Laser alignment of benzonitrile at 10 GW/cm²

Treat benzonitrile (SMILES N#Cc1ccccc1) as a rigid rotor with polarizabilities 18.16, 12.75 and 7.22 Å³ along its principal axes of inertia a, b and c (B3LYP/def2-SVPD), in a linearly polarized, nonresonant laser. With no angular momentum about the polarization, a state is a function of the polarization's direction n = (x, y, z) in that frame. In GHz, with L = −i n×∇ on the unit sphere, rounded rotational constants, a coupling of 0.3163 per Å³·GW/cm² and an isotropic shift dropped,

H = 5.63 L_x² + 1.54 L_y² + 1.21 L_z² − 34.6x² − 17.5y².

Ignoring nuclear spin, bound the ground level E, the distance δ to the lowest level that is odd under n → −n, and the alignment ⟨x²⟩. All claims are about this model, not about experiment.

Bounds, including derived ones, are rounded outwards (lower ones down, upper ones up). Percentages come from the printed numbers.

Write X = x², Y = y² and Z = z², so that X + Y + Z = 1. Since ‖(iL_x − w·yz)ψ‖² ≥ 0, L_x² ≥ w(Z − Y) − w²YZ for any real w, and cyclically for the other axes. The choices w = (−0.63, 3.98, −3.35) give

5.63 L_x² ≥ −3.5469(Z − Y) − 2.234547YZ,
1.54 L_y² ≥ 6.1292(X − Z) − 24.394216ZX,
1.21 L_z² ≥ −4.0535(Y − X) − 13.579225XY,

so H ≥ U ≈ −24.417X − 18.007Y − 9.676Z − 2.235YZ − 24.394ZX − 13.579XY. A quadratic on a triangle is lowest at a corner, or at a stationary point of an edge or of the inside. The corners give −24.417, −18.007 and −9.676, and the stationary points −25.372 at (0.802, 0, 0.198), −25.363 at (0.736, 0.264, 0) and −25.377 at (0.776, 0.1, 0.125). Hence E ≥ −25.38, where the potential alone gives −34.6.

The table shows what each square is worth, with the other w's optimized again. If the w's add to zero, U is the local energy of the exponential of a quadratic form, as in Barta's method. Slack is the distance to the best upper bound below, −24.27366065, relative to the zero-point energy 10.3.

choice | bound | slack
all three free | −25.38 | 11%
sum zero: (−0.63, 4, −3.37) | −25.38 | 11%
without 5.63 L_x² | −25.52 | 12%
without 1.54 L_y² | −28.86 | 45%
without 1.21 L_z² | −27.45 | 31%

Here the third free parameter gains almost nothing over Barta's form.

From above, |x|³ has ⟨x²⟩ = 7/9 and energy 2.75·9/5 − 34.6·7/9 − 17.5/9, so E ≤ −23.90, too high by 3.6% of the zero-point energy. To converge, keep the spherical harmonics of one parity up to degree J (Ritz's upper bound), and among the rest replace the potential by −34.6. That lowers H and leaves only degree J + 2 coupled, while higher degrees lie above 1.21(J + 4)(J + 5) − 34.6.

J (even, odd) | E | odd level | δ | time
0, 1 | [−31, −17] | [−26.9, −21.5] | [−10, 10] | 9 ms
2, 3 | [−24.8, −23.6] | [−24.21, −24.02] | [−0.7, 0.8] | 10 ms
4, 5 | [−24.279, −24.257] | [−24.1546, −24.1524] | [0.102, 0.127] | 10 ms
6, 7 | [−24.27369, −24.27353] | [−24.1541832, −24.1541740] | [0.11934, 0.11952] | 20 ms
8, 9 | [−24.27366108, −24.27366065] | [−24.154182124, −24.154182103] | [0.119478, 0.119479] | 30 ms

This passes the three squares at J = 2. Without the laser δ would be 2.75, so it is now 0.043 of that. E is concave in the coefficient 34.6 of −x², with slope −⟨x²⟩. It is at least −24.04765 at 34.3 and −24.50024 at 34.9, and at most −24.27366 midway. So (−24.04765 + 24.27366)/0.3 ≤ ⟨x²⟩ ≤ (−24.27366 + 24.50024)/0.3, and the a axis of benzonitrile has 0.7533 ≤ ⟨x²⟩ ≤ 0.7553. The last Ritz state has means (0.754, 0.132, 0.113) for (X, Y, Z), uncertified.

Gaps and ratios use the printed bounds unless stated. Intermediate decimals and uncertified values are each rounded from full precision.